Is there a bond in the 3dδ state of an electron and the charges 1.2 and 1?

An electron in ℝ³ has H = −½Δ − 1.2/r_A − 1/r_B in atomic units, with A and B fixed R apart. In ξ = (r_A+r_B)/R and η = (r_B−r_A)/R, the level that becomes 3d in the united atom, 3dδ, has axial angular momentum m = 2, no node in ξ and no node in η. With its energy E(R), does W = E + 1.2/R have a well, or dip under its limit at infinite R?

Bounds are rounded outwards (lower ones down, upper ones up), with R²E rounded down and distances after "good to" up. The percentage and the limit on t come from the printed numbers, and are rounded down.

At large R, 3dδ becomes A's n = 3 parabolic state with n₁ = 0, n₂ = 0, at −2/25. There W ≈ −2/25 + 1/(5R) + 25/R³ (uncertified), which repels at long range through the charges 1 and 0.2 of the fragments.

With E = −2p²/R², 2r_Ar_B(H−E) is the sum of X = −∂(ξ²−1)∂ + 4/(ξ²−1) + p²(ξ²−1) − 2.2Rξ on ξ > 1 and Y = −∂(1−η²)∂ + 4/(1−η²) + p²(1−η²) − 0.2Rη on |η| < 1. X's lowest eigenvalue α and Y's lowest β grow with p and cancel at the level, so 3dδ lies above a trial energy exactly when α + β > 0 there. On Laguerre and Legendre series, X and Y are diagonal plus a sum of squares. Dropping the squares beyond a cut gives exact floors under α and β, and zeroing the coefficients beyond it gives ceilings. At R = 16.8, cuts at N Laguerre and L Legendre terms give:
N | L | W ≥ | W ≤ | above −2/25?
2 | 2 | −0.2028 | −0.0612 | undecided
2 | 4 | −0.0875 | −0.0663 | undecided
2 | 6 | −0.0671 | −0.0666 | yes
3 | 8 | −0.0668 | −0.0667 | yes

By the virial theorem the product RE falls as R grows, with slope −⟨−½Δ⟩. So a floor under E at R keeps W ≥ −2/25 inwards as far as (RE + 1.2)/(−2/25). From R = 30:
E(30) ≥ −0.1129, so RW ≥ 30×(−0.1129) + 1.2 = −2.187, good to 27.4.
E(27.4) ≥ −0.1159, so RW ≥ 27.4×(−0.1159) + 1.2 = −1.97566, good to 24.7.
E(24.7) ≥ −0.1197, so RW ≥ 24.7×(−0.1197) + 1.2 = −1.75659, good to 22.
E(22) ≥ −0.125, so RW ≥ 22×(−0.125) + 1.2 = −1.55, good to 19.4.
E(19.4) ≥ −0.131, so RW ≥ 19.4×(−0.131) + 1.2 = −1.3414, good to 16.8.
E(16.8) ≥ −0.139, so RW ≥ 16.8×(−0.139) + 1.2 = −1.1352, good to 14.2.
E(14.2) ≥ −0.149, so RW ≥ 14.2×(−0.149) + 1.2 = −0.9158, good to 11.5.
E(11.5) ≥ −0.163, so RW ≥ 11.5×(−0.163) + 1.2 = −0.6745, good to 8.5.
E(8.5) ≥ −0.185, so RW ≥ 8.5×(−0.185) + 1.2 = −0.3725, good to 4.7.
E(4.7) ≥ −0.223, so RW ≥ 4.7×(−0.223) + 1.2 = 0.1519, which isn't negative.
These 10 steps (90 ms) prove W ≥ −2/25 for all R ≤ 30. They exclude neither a well above −2/25 nor one beyond 30. The 0.2/R alone would allow steps of 0.2/(2/25) ≈ 2.5; the first is 2.6, and the shortest but the last 2.6.

As the lowest level of its symmetry, 3dδ also has a concave R²E, since in lengths scaled by R it is the minimum of expectation values that are linear in R. So its chords are floors, and 4 of them (with coefficients shown rounded) do the same work:
0 to 5: R²E from 0 to −5.48, so W ≥ 0.104/R ≥ 0.02080
5 to 10: R²E from −5.48 to −17.28, so W ≥ 6.32/R² − 1.16/R ≥ −0.05280
10 to 20: R²E from −17.28 to −51.56, so W ≥ 17/R² − 2.228/R ≥ −0.07300
20 to 30: R²E from −51.56 to −101.53, so W ≥ 48.38/R² − 3.797/R ≥ −0.07450

At R = 16.8, E ≤ −0.13815 lies at least 0.0581 under −2/25, which is at least 81.3% of the repulsion 1.2/16.8. Multiplying both charges by t and dividing R by t multiplies E by t² and the repulsion by t³, so 3dδ would dip under its limit for t < 0.813.